A particle in a convex hexagon

The vertices are A(0, 0), B(1, 0), C(8, 1), D(8, 3), E(3, 4) and F(0, 4). Bound the lowest eigenvalue λ of the continuum −∇² with hard walls.

Bounds are rounded outwards (lower ones down, upper ones up), and mean energies are rounded up. Gaps and errors come from the printed bounds.

Each side has a linear function d that vanishes on it, and a point's distance from it is d/|∇d|.

side | function | length | value at (3, 2) | length/distance
AB | d₁ = y | 1 | 2 | 1/2
BC | d₂ = 7y + 1 − x | 5√2 | 12 | 25/6
CD | d₃ = 8 − x | 2 | 5 | 2/5
DE | d₄ = 23 − x − 5y | √26 | 10 | 13/5
EF | d₅ = 4 − y | 3 | 2 | 3/2
FA | d₆ = x | 4 | 3 | 4/3

The area is S = 26, the perimeter P = 22.170, and the last column adds up to Q = 10.500. As d₂ + 7d₅ + d₆ = 29, the inradius is R ≤ 29/(5√2 + 7 + 1) ≤ 1.925. With j = 2.4048255… the first zero of J₀, the classical inequalities for convex regions give:

name | inequality | bound
Hersch | λ ≥ (π/2R)² | 0.6658
Makai | λ ≥ (πP/4S)² | 0.4485
Faber–Krahn | λ ≥ πj²/S | 0.6987
Pólya–Szegő | λ ≤ j²Q/2S | 1.168
Pólya | λ ≤ (πP/2S)² | 1.795

Next, |∇ψ|² = (∂yψ)² + (∂xψ)². The longest chords in these directions are 4×(0, 1) (between F and A) and 8×(1, 0) (between D and (0, 3)). On a chord t×v, the squared derivative along v costs at least π²/t², so λ ≥ π²(1/16 + 1/64) ≥ 0.7710.

Barta's bound is the infimum of −∇²φ/φ for a positive φ. With φ = d₁^0.1 d₂^0.9 d₃^0.8 d₄^0.7 d₅^0.3 d₆ that ratio is

0.09/d₁² + 4.5/d₂² + 0.16/d₃² + 5.46/d₄² + 0.21/d₅² − 1.26/(d₁d₂) + 0.7/(d₁d₄) + 0.06/(d₁d₅) − 1.44/(d₂d₃) + 42.84/(d₂d₄) + 3.78/(d₂d₅) + 1.8/(d₂d₆) − 1.12/(d₃d₄) + 1.6/(d₃d₆) − 2.1/(d₄d₅) + 1.4/(d₄d₆).

Exact Bernstein coefficients on 18 triangles show it to be at least 0.717. At (2.5, 2.1), where d = (2.1, 13.2, 5.5, 10, 1.9, 2.5), it is 0.7187. This bound is at least as good as Faber–Krahn's.

Crouzeix–Raviart elements prove λ₂ ≥ 1.63, so Temple's bound is mean − variance/(1.63 − mean). The trial states are d₁d₂d₃d₄d₅d₆ times a polynomial. The mean energy and variance below belong to the polynomial that is best for Temple, and Rayleigh's upper bound has its own.

degree | terms | mean | variance | Temple | Rayleigh | gap/Rayleigh | time
0 | 1 | 1.091 | 1.05 | no bound | 1.091 | – | 5 ms
1 | 3 | 1.099 | 1.01 | no bound | 1.090 | – | 6 ms
2 | 6 | 1.059 | 0.942 | no bound | 1.026 | – | 7 ms
4 | 15 | 1.123 | 0.618 | no bound | 1.010 | – | 10 ms
6 | 28 | 1.207 | 0.395 | 0.273 | 1.004 | 73% | 20 ms
8 | 45 | 1.2632 | 0.2828 | 0.492 | 1.0019 | 51% | 30 ms

Lehmann–Goerisch with 691 quintic finite-element functions gives 0.9995859 ≤ λ ≤ 0.9995864. Measured from the latter, Temple's error at degree 8 is about 220 times Rayleigh's. At B, with 171.9°, ψ grows as r^1.05, but these polynomials as r².